The lowest band of a hard-walled channel in a reversing magnetic field

H = −∂²/∂x² + (−i∂/∂y − A(x))² + V(x) acts in the continuum strip, with ψ = 0 at x = 0 and ψ = 0 at x = 1.5. The field B = A′ is 1 for 0 < x < 0.5 and −0.5 for 0.5 < x < 1.5, and A(0) = 0. V is −0.5 for 0.5 < x < 1.5, and otherwise 0. Enclose E, the bottom of the spectrum.

Bounds are rounded outwards (lower ones down, upper ones up), and the parabolas' minima are rounded down. Gaps come from the printed numbers.

Here A = x and −½x + 0.75 in turn. For ψ = e^(iky)f(x), the potential for f is (A − k)² + V, with lowest level E(k). The commutator of the two velocities gives H ≥ B + V ≥ −1. Dropping the field altogether gives 3.982.

From above, take f = 3x − 2x² on 0 < x < 1.5.
x | ∫f² | ∫f′² | ∫Af² | ∫A²f²
0 to 0.5 | 17/80 | 13/6 | 73/960 | 33/1120
0.5 to 1.5 | 4/5 | 7/3 | 31/120 | 13/140
The best k is ⟨A⟩ ≈ 0.330247, with energy 4.44444 + 0.12081 − 0.10906 − 0.39506 (the last from V), so E ≤ 4.062.

A ranges from 0 to 0.5, and beyond those k the potential only rises. In between, E(k) − k² is a minimum of functions linear in k, so it's concave and lies above its chords. Fine step potentials bound E(k) at each node:
k | E(k) ≥ | parabola below E back to the last node (rounded) | its minimum
0 | 4.105 | – | –
0.5 | 4.020 | k² − 0.6700k + 4.1050 | 3.992 at 0.34
The weakest stretch, 0 to 0.5, gives E ≥ 3.992.

Finite elements at k = 0.334 give E ≤ 3.993556. Adding nodes where the bound is weakest, with each E(k) bounded to five places:
nodes | weakest k | lower | gap/max abs(B) | seconds
2 | 0.33 | 3.99341 | 1.5e-4 | 0.04
3 | 0.33 | 3.993524 | 3.2e-5 | 0.05
With 3 nodes, the parabolas stay above the unrounded upper bound outside [0.3, 0.5], so any minimizing k lies there.

At k = 0.334, ⟨x⟩ ≈ 0.76, ⟨(A − k)²⟩ ≈ 0.0111 and E″ ≈ 2.0, and the regions hold 0.1884 and 0.8116 of the state (uncertified).